BH₃⁷⁺ as a square, lowest π state: a two-sided bound from Temple's inequality, with the next level bounded by Sturmians

An electron moves around these fixed nuclei, with positions (x, y, z) in bohr:
  1: charge 5 at (0.012, 0.012, 0)
  2: charge 1 at (−0.788, 0.012, 0)
  3: charge 1 at (−0.788, −0.788, 0)
  4: charge 1 at (0.012, −0.788, 0)
E is the lowest level that is odd in z. In atomic units, without the constant repulsion between the nuclei, H = −∇²/2 + V, where V is the sum over the nuclei of −(charge)/(distance from the nucleus). The lowest such state is χ = z times a positive function, as it has no nodes beyond those that its symmetry forces. Since ∇²χ = 0, ∇²(χf) = χΔf, where Δf = ∇²f + 2∇χ·∇f/χ.
A variational calculation with many Gaussians gives E ≈ −5.853 (computed). It guides the search, but the proof does not rely on it. The task is to bound E from both sides, without a basis set. Proved bounds are rounded outwards at each step, and the window comes from the printed bounds.

Let E₁ be the next level among states that are odd in z, as the lowest one is. On these states (H − E)(H − E₁) ≥ 0, as no level lies between. For a trial state with mean ⟨H⟩ < E₁ and variance σ² = ⟨H²⟩ − ⟨H⟩², that gives
  ⟨H⟩ − σ²/(E₁ − ⟨H⟩) ≤ E ≤ ⟨H⟩ (Temple's inequality).
E₁ may be replaced by a proved lower bound that is still above ⟨H⟩, but not by a variational estimate, which is too high. So first bound E₁ from below.

Let T = (k² − ∇²)/2. By the Birman–Schwinger principle, H has as many levels below −k²/2 as −kT⁻¹V has eigenvalues above k. For one nucleus of charge Z, that operator's eigenvalues are Z/n, and its eigenfunctions are the Sturmians of shell n, which are hydrogen-like orbitals that all have the exponent k. Keep the shells n ≤ N on each nucleus, and raise its other eigenvalues to Z/(N + 1). In the inner product ⟨f|T|g⟩, that gives
  −kT⁻¹V ≤ C + F,
where the number C is the sum of Z/(N + 1) over the nuclei, and F is the sum of Z(1/n − 1/(N + 1)) times the projection on each shell that is kept. F has finite rank, so its eigenvalues are those of a small matrix of the Sturmians' overlaps. These are polynomials times exponentials, such as (1 + kR) exp(−kR) for two 1s Sturmians a distance R apart. If C plus F's second largest eigenvalue on these states is at most k, then E₁ ≥ −k²/2. Each step tries one more shell on each group of nuclei, up to N = 3, and keeps the best if it gains enough. Here are the smallest such k, rounded up, as shells are added, where N is listed for the groups of nuclei {1}, {2, 4} and {3}:
  N | size of the matrix | C | k | F's two largest eigenvalues | −k²/2, rounded down
  2, 2, 2 | 4 | 2.667 | 2.87 | 0.961, 0.200 | −4.12
  3, 2, 2 | 7 | 2.250 | 2.81 | 1.381, 0.554 | −3.95
  2, 3, 2 | 10 | 2.500 | 2.8 | 1.098, 0.300 | −3.92 (kept)
  2, 2, 3 | 7 | 2.583 | 2.85 | 1.010, 0.260 | −4.07
  3, 3, 2 | 13 | 2.083 | 2.72 | 1.523, 0.636 | −3.70 (kept)
  2, 3, 3 | 13 | 2.417 | 2.78 | 1.153, 0.357 | −3.87
  3, 3, 3 | 16 | 2.000 | 2.68 | 1.583, 0.676 | −3.60 (kept)
At k = 2.68, the condition was verified in interval arithmetic, which proves E₁ ≥ −3.6.

Terms that are alike share a coefficient, and are written as sums:
  Σ is over all the nuclei
  Σ_A is over nucleus 1
  Σ_B is over nuclei 2 and 4
  Σ_C is over nucleus 3
  Σ_K is over the pairs (1, 2) and (1, 4), 0.80 apart
  Σ_L is over the pairs (2, 3) and (4, 3), 0.80 apart
  Σ_M is over the pair (1, 3), 1.1 apart
  Σ_N is over the pair (2, 4), 1.1 apart
  Σ_T is over the triples (1, 2, 3) and (1, 4, 3)
Inside a sum, a, b and d are the electron's distances from the first, second and third nucleus. So |∇a| = 1 and Δa = 4/a, and c = ∇a·∇b is the cosine of the angle between the directions to the two nuclei. Also r² = x² + y² + z².

Now take ψ = χP, with P a combination of Slater-like functions, so that Hψ = χ(VP − ΔP/2). The variance is the mean square of Hψ/ψ − ⟨H⟩, the deviation of the local energy. The tables of regions show where that is large, but do not steer the search. Each round scans a fixed list of functions, with exponents and constants sized from the variational calculation, skipping any that are nearly combinations of those in use. Of the candidates that do not raise ⟨H⟩ too far, it keeps the one that gives the least σ². The others shown are sampled afterwards, favouring a low σ² or ⟨H⟩ but leaving out near-ties with the one kept. These rounds are only computed, and the last state is then treated rigorously.

Using the computed E, draw an exponent at random near 0.9√(−2E), and round it. Start with equal orbitals on all the nuclei, P = Σ(exp(−3.2a)).
Then ⟨H⟩ ≈ −5.02 and σ² ≈ 7.3. Temple's correction is about 7.3/1.4 ≈ 5.2.

Round 1. The variance comes from these regions:
  region | probability | share of σ² | mean deviation there
  within 0.3 of nucleus 1 | 1% | 1% | −2.8
  within 0.3 of nucleus 2 or 4 | 2% | 33% | 10
  within 0.3 of nucleus 3 | 1% | 20% | 11
  in between | 76% | 43% | −0.1
  over 1 from every nucleus | 20% | 3% | −0.7
Some of the candidates have these Laplacians:
  f = Σ_N(b² exp(−3.2a) + a² exp(−3.2b)), Δf = Σ_N((10 − 12.8b²/a + 10.24b² − 12.8bc) exp(−3.2a) + (10 − 12.8a²/b + 10.24a² − 12.8ac) exp(−3.2b)).
  f = Σ_B(a² exp(−10a)), Δf = Σ_B((10 − 80a + 100a²) exp(−10a)).
  f = Σ_B(exp(−3.2a)), Δf = Σ_B((10.24 − 12.8/a) exp(−3.2a)).
  f = Σ_B(a² exp(−3.2a)), Δf = Σ_B((10 − 25.6a + 10.24a²) exp(−3.2a)).
  f = Σ_M(exp(−3.2a)/(2 + b)), Δf = Σ_M((−12.8/(a(2 + b)) + 10.24/(2 + b) − 4/(b(2 + b)²) + 6.4c/(2 + b)² + 2/(2 + b)³) exp(−3.2a)).
  f = Σ_K(b exp(−3.2a)), Δf = Σ_K((4/b − 12.8b/a + 10.24b − 6.4c) exp(−3.2a)).
With the coefficients that minimize σ² for each of the 90 candidates, the results include:
  function | its coefficient | ⟨H⟩ | σ²
  Σ_N(b² exp(−3.2a) + a² exp(−3.2b)) | no gain (meaning under about 1%)
  Σ_B(a² exp(−10a)) | −15 | −5.08 | 6.95
  Σ_B(exp(−3.2a)) | −0.36 | −5.06 | 6.89
  Σ_B(a² exp(−3.2a)) | 4.7 | −4.83 | 2.13
  Σ_M(exp(−3.2a)/(2 + b)) | 37 | −5.78 | 1.08
  Σ_K(b exp(−3.2a)) | 5.1 | −5.59 | 1.51
Keep Σ_M(exp(−3.2a)/(2 + b)). Rounded, P = Σ(exp(−3.2a)) + 40 Σ_M(exp(−3.2a)/(2 + b)).
Then ⟨H⟩ ≈ −5.78 and σ² ≈ 1.1. Temple's correction is about 1.1/2.2 ≈ 0.50.

Round 2. The variance comes from these regions:
  region | probability | share of σ² | mean deviation there
  within 0.3 of nucleus 1 | 4% | 59% | 3.4
  within 0.3 of nucleus 2 or 4 | 1% | 4% | 1.7
  within 0.3 of nucleus 3 | under 0.5% | 6% | 6
  in between | 80% | 27% | −0.1
  over 1 from every nucleus | 15% | 4% | −0.5
Some of the candidates have these Laplacians:
  f = Σ_K(exp(−1.6a − 3.2b)), Δf = Σ_K((−6.4/a − 12.8/b + 2.56(5 + 4c)) exp(−1.6a − 3.2b)).
  f = Σ_A(exp(−3.2a)/(1 + a)), Δf = Σ_A((−12.8/(a(1 + a)) + 10.24/(1 + a) − 4/(a(1 + a)²) + 6.4/(1 + a)² + 2/(1 + a)³) exp(−3.2a)).
  f = exp(−3.2√(0.5 + r²)), Δf = (10.24r²/(0.5 + r²) + 3.2r²/((0.5 + r²)√(0.5 + r²)) − 16/√(0.5 + r²)) exp(−3.2√(0.5 + r²)).
With the coefficients that minimize σ² for each of the 89 candidates, the results include:
  function | its coefficient | ⟨H⟩ | σ²
  Σ_K(exp(−1.6a − 3.2b)) | no gain
  Σ_T((a + b + d) exp(−1.1a − 1.1b − 1.1d)) | 14 | −5.793 | 0.352
  Σ_A(exp(−3.2a)/(1 + a)) | −21 | −5.832 | 0.210
  exp(−3.2√(0.5 + r²)) | 32 | −5.826 | 0.122
  Σ_B(exp(−3.2a)) | 1.3 | −5.784 | 1.02
  Σ_B(a² exp(−3.2a)) | 2.4 | −5.770 | 0.715
Keep exp(−3.2√(0.5 + r²)). Rounded, P = Σ(exp(−3.2a)) + 50 Σ_M(exp(−3.2a)/(2 + b)) + 30 exp(−3.2√(0.5 + r²)).
Then ⟨H⟩ ≈ −5.827 and σ² ≈ 0.12. Temple's correction is about 0.12/2.2 ≈ 0.055.

Round 3. The variance comes from these regions:
  region | probability | share of σ² | mean deviation there
  within 0.3 of nucleus 1 | 3% | 4% | 0.23
  within 0.3 of nucleus 2 or 4 | under 0.5% | 3% | −0.3
  within 0.3 of nucleus 3 | under 0.5% | 8% | 2.9
  in between | 75% | 74% | −0.04
  over 1 from every nucleus | 22% | 11% | 0.12
Some of the candidates have these Laplacians:
  f = Σ_C(a² exp(−6a)), Δf = Σ_C((10 − 48a + 36a²) exp(−6a)).
  f = Σ_L(exp(−2.56a − 0.64b)), Δf = Σ_L((−10.24/a − 2.56/b + 0.4096(17 + 8c)) exp(−2.56a − 0.64b)).
  f = Σ_N(exp(−1.6a − 1.6b)), Δf = Σ_N((−6.4/a − 6.4/b + 5.12(1 + c)) exp(−1.6a − 1.6b)).
  f = Σ_M(b² exp(−3.2a)), Δf = Σ_M((10 − 12.8b²/a + 10.24b² − 12.8bc) exp(−3.2a)).
With the coefficients that minimize σ² for each of the 88 candidates, the results include:
  function | its coefficient | ⟨H⟩ | σ²
  Σ_C(a² exp(−6a)) | 5.4 | −5.8275 | 0.119
  Σ_L(exp(−2.56a − 0.64b)) | −28 | −5.8365 | 0.0830
  Σ_N(exp(−1.6a − 1.6b)) | 95 | −5.8485 | 0.0350
  Σ_M(b² exp(−3.2a)) | −1.9 | −5.8460 | 0.0641
Keep Σ_N(exp(−1.6a − 1.6b)). Rounded, P = Σ(exp(−3.2a)) + 530 Σ_M(exp(−3.2a)/(2 + b)) + 240 exp(−3.2√(0.5 + r²)) + 100 Σ_N(exp(−1.6a − 1.6b)).
Then ⟨H⟩ ≈ −5.849 and σ² ≈ 0.035. Temple's correction is about 0.035/2.2 ≈ 0.016.

Round 4. The variance comes from these regions:
  region | probability | share of σ² | mean deviation there
  within 0.3 of nucleus 1 | 2% | 9% | 0.06
  within 0.3 of nucleus 2 or 4 | 1% | 10% | 0.4
  within 0.3 of nucleus 3 | under 0.5% | 1% | −0.6
  in between | 76% | 67% | −0.03
  over 1 from every nucleus | 21% | 13% | 0.08
Some of the candidates have these Laplacians:
  f = Σ_L(exp(−3.2b)/(1 + a)), Δf = Σ_L((−12.8/(b(1 + a)) + 10.24/(1 + a) − 4/(a(1 + a)²) + 6.4c/(1 + a)² + 2/(1 + a)³) exp(−3.2b)).
  f = Σ_K((a − b)² exp(−1.6a − 1.6b)), Δf = Σ_K((8(a − b)/a − 6.4(a − b)²/a − 8(a − b)/b − 6.4(a − b)²/b + 4(1 − c) + 5.12(1 + c)(a − b)²) exp(−1.6a − 1.6b)).
  f = Σ_L(exp(−1.6a − 1.6b)), Δf = Σ_L((−6.4/a − 6.4/b + 5.12(1 + c)) exp(−1.6a − 1.6b)).
With the coefficients that minimize σ² for each of the 87 candidates, the results include:
  function | its coefficient | ⟨H⟩ | σ²
  Σ_M(b² exp(−3.2a)) | −4.0 | −5.8519 | 0.0179
  Σ_L(exp(−3.2b)/(1 + a)) | 9.8 | −5.8486 | 0.0346
  Σ_K((a − b)² exp(−1.6a − 1.6b)) | −5.5 | −5.8503 | 0.0238
  Σ_L(exp(−1.6a − 1.6b)) | no gain
Keep Σ_M(b² exp(−3.2a)). Rounded, P = Σ(exp(−3.2a)) + 200 Σ_M(exp(−3.2a)/(2 + b)) + 100 exp(−3.2√(0.5 + r²)) + 27 Σ_N(exp(−1.6a − 1.6b)) − 4 Σ_M(b² exp(−3.2a)).
Then ⟨H⟩ ≈ −5.8519 and σ² ≈ 0.018. Temple's correction is about 0.018/2.3 ≈ 0.0078.

Round 5. The variance comes from these regions:
  region | probability | share of σ² | mean deviation there
  within 0.3 of nucleus 1 | 3% | 19% | 0.06
  within 0.3 of nucleus 2 or 4 | 1% | 11% | 0.2
  over 1 from every nucleus | 19% | 6% | −0.03
  elsewhere | 77% | 64% | within ±0.005
Some of the candidates have these Laplacians:
  f = Σ_N(exp(−3a − 3b)), Δf = Σ_N((−12/a − 12/b + 18 + 18c) exp(−3a − 3b)).
  f = Σ_C(exp(−3.2a)/(1 + a)), Δf = Σ_C((−12.8/(a(1 + a)) + 10.24/(1 + a) − 4/(a(1 + a)²) + 6.4/(1 + a)² + 2/(1 + a)³) exp(−3.2a)).
  f = Σ_K(b² exp(−3.2a)), Δf = Σ_K((10 − 12.8b²/a + 10.24b² − 12.8bc) exp(−3.2a)).
  f = Σ_A(exp(−6a)), Δf = Σ_A((36 − 24/a) exp(−6a)).
  f = Σ_N(exp(−3.2a − 1.6b) + exp(−1.6a − 3.2b)), Δf = Σ_N((−12.8/a − 6.4/b + 2.56(5 + 4c)) exp(−3.2a − 1.6b) + (−6.4/a − 12.8/b + 2.56(5 + 4c)) exp(−1.6a − 3.2b)).
  f = Σ_C(a² exp(−3.2a)), Δf = Σ_C((10 − 25.6a + 10.24a²) exp(−3.2a)).
  f = Σ_B(a exp(−3.2a)), Δf = Σ_B((4/a − 19.2 + 10.24a) exp(−3.2a)).
With the coefficients that minimize σ² for each of the 86 candidates, the results include:
  function | its coefficient | ⟨H⟩ | σ²
  Σ_N(exp(−3a − 3b)) | −37 | −5.8525 | 0.0139
  Σ_C(exp(−3.2a)/(1 + a)) | no gain
  Σ_K(b² exp(−3.2a)) | 1.7 | −5.8522 | 0.0174
  Σ_A(exp(−6a)) | −1.6 | −5.8518 | 0.0177
  Σ_N(exp(−3.2a − 1.6b) + exp(−1.6a − 3.2b)) | −7.6 | −5.8524 | 0.0144
  Σ_C(a² exp(−3.2a)) | 0.97 | −5.8521 | 0.0174
  Σ_B(a exp(−3.2a)) | 2.4 | −5.8525 | 0.0142
Keep Σ_N(exp(−3a − 3b)). Rounded, P = Σ(exp(−3.2a)) + 240 Σ_M(exp(−3.2a)/(2 + b)) + 120 exp(−3.2√(0.5 + r²)) + 40 Σ_N(exp(−1.6a − 1.6b)) − 5 Σ_M(b² exp(−3.2a)) − 40 Σ_N(exp(−3a − 3b)).
Then ⟨H⟩ ≈ −5.8524 and σ² ≈ 0.014. Temple's correction is about 0.014/2.3 ≈ 0.0061.

Round 6. The variance comes from these regions:
  region | probability | share of σ² | mean deviation there
  within 0.3 of nucleus 1 | 2% | 21% | −0.02
  within 0.3 of nucleus 2 or 4 | 1% | 8% | −0.15
  over 1 from every nucleus | 20% | 5% | −0.01
  elsewhere | 77% | 66% | 0.01
Some of the candidates have these Laplacians:
  f = Σ_B(a² exp(−6a)), Δf = Σ_B((10 − 48a + 36a²) exp(−6a)).
  f = z² exp(−6√(0.5 + r²)), Δf = (6 + 36r²z²/(0.5 + r²) + 6r²z²/((0.5 + r²)√(0.5 + r²)) − 54z²/√(0.5 + r²)) exp(−6√(0.5 + r²)).
  f = Σ_M(exp(−1.6a − 1.6b)), Δf = Σ_M((−6.4/a − 6.4/b + 5.12(1 + c)) exp(−1.6a − 1.6b)).
  f = Σ_K(exp(−1.6a − 1.6b)/(a + b)), Δf = Σ_K((−6.4/(a(a + b)) − 6.4/(b(a + b)) + 5.12(1 + c)/(a + b) − 4/(a(a + b)²) − 4/(b(a + b)²) + 6.4(1 + c)/(a + b)² + 4(1 + c)/(a + b)³) exp(−1.6a − 1.6b)).
With the coefficients that minimize σ² for each of the 85 candidates, the results include:
  function | its coefficient | ⟨H⟩ | σ²
  Σ_K(b² exp(−3.2a)) | no gain
  Σ_B(a² exp(−6a)) | 8.0 | −5.8525 | 0.0134
  z² exp(−6√(0.5 + r²)) | −270 | −5.8528 | 0.00966
  Σ_M(exp(−1.6a − 1.6b)) | no gain
  Σ_B(a² exp(−10a)) | no gain
  Σ_K(exp(−1.6a − 1.6b)/(a + b)) | 4.7 | −5.8527 | 0.0113
Keep z² exp(−6√(0.5 + r²)). Rounded, P = Σ(exp(−3.2a)) + 220 Σ_M(exp(−3.2a)/(2 + b)) + 120 exp(−3.2√(0.5 + r²)) + 37 Σ_N(exp(−1.6a − 1.6b)) − 5 Σ_M(b² exp(−3.2a)) − 40 Σ_N(exp(−3a − 3b)) − 300z² exp(−6√(0.5 + r²)).
Then ⟨H⟩ ≈ −5.8528 and σ² ≈ 0.0097. Temple's correction is about 0.0097/2.3 ≈ 0.0042.

Round 7. The variance comes from these regions:
  region | probability | share of σ² | mean deviation there
  within 0.3 of nucleus 1 | 2% | 24% | −0.03
  within 0.3 of nucleus 2 or 4 | 1% | 10% | −0.10
  over 1 from every nucleus | 20% | 5% | −0.009
  elsewhere | 77% | 61% | within ±0.005
Some of the candidates have these Laplacians:
  f = Σ_K(exp(−3.2a)/(2 + b)), Δf = Σ_K((−12.8/(a(2 + b)) + 10.24/(2 + b) − 4/(b(2 + b)²) + 6.4c/(2 + b)² + 2/(2 + b)³) exp(−3.2a)).
  f = Σ_L((b − a) exp(−3.2b)), Δf = Σ_L((−4/a + 4/b − 19.2 + 12.8a/b − 10.24a + 10.24b + 6.4c) exp(−3.2b)).
  f = Σ_L(b² exp(−3.2a)), Δf = Σ_L((10 − 12.8b²/a + 10.24b² − 12.8bc) exp(−3.2a)).
  f = Σ_A(a² exp(−3.2a)), Δf = Σ_A((10 − 25.6a + 10.24a²) exp(−3.2a)).
  f = Σ_K((b² − a²) exp(−6b)), Δf = Σ_K((24a²/b − 48b − 36a² + 24ac + 36b²) exp(−6b)).
With the coefficients that minimize σ² for each of the 83 candidates, the results include:
  function | its coefficient | ⟨H⟩ | σ²
  Σ_K(exp(−3.2a)/(2 + b)) | 43 | −5.8528 | 0.00801
  Σ_L((b − a) exp(−3.2b)) | no gain
  Σ_L(b² exp(−3.2a)) | 0.51 | −5.8529 | 0.00912
  Σ_A(a² exp(−3.2a)) | no gain
  Σ_N(exp(−3.2a − 1.6b) + exp(−1.6a − 3.2b)) | no gain
  Σ_K((b² − a²) exp(−6b)) | 0.80 | −5.8527 | 0.00871
Keep Σ_K(exp(−3.2a)/(2 + b)). Rounded, P = Σ(exp(−3.2a)) + 180 Σ_M(exp(−3.2a)/(2 + b)) + 150 exp(−3.2√(0.5 + r²)) + 50 Σ_N(exp(−1.6a − 1.6b)) − 6.4 Σ_M(b² exp(−3.2a)) − 50 Σ_N(exp(−3a − 3b)) − 300z² exp(−6√(0.5 + r²)) + 43 Σ_K(exp(−3.2a)/(2 + b)).
Then ⟨H⟩ ≈ −5.8528 and σ² ≈ 0.0082. Temple's correction is about 0.0082/2.3 ≈ 0.0036.
One more round still finds a gain, but only seven rounds were planned, so stop here.

For the last state kept, integration with interval arithmetic on boxes, with separate bounds at the nuclei and far away, gives −5.85315 ≤ ⟨H⟩ ≤ −5.85254 and σ² ≤ 0.00823. Temple's correction is at most 0.00823/2.25 ≤ 0.00366, which proves −5.85681 ≤ E ≤ −5.85254, a window of 0.0043.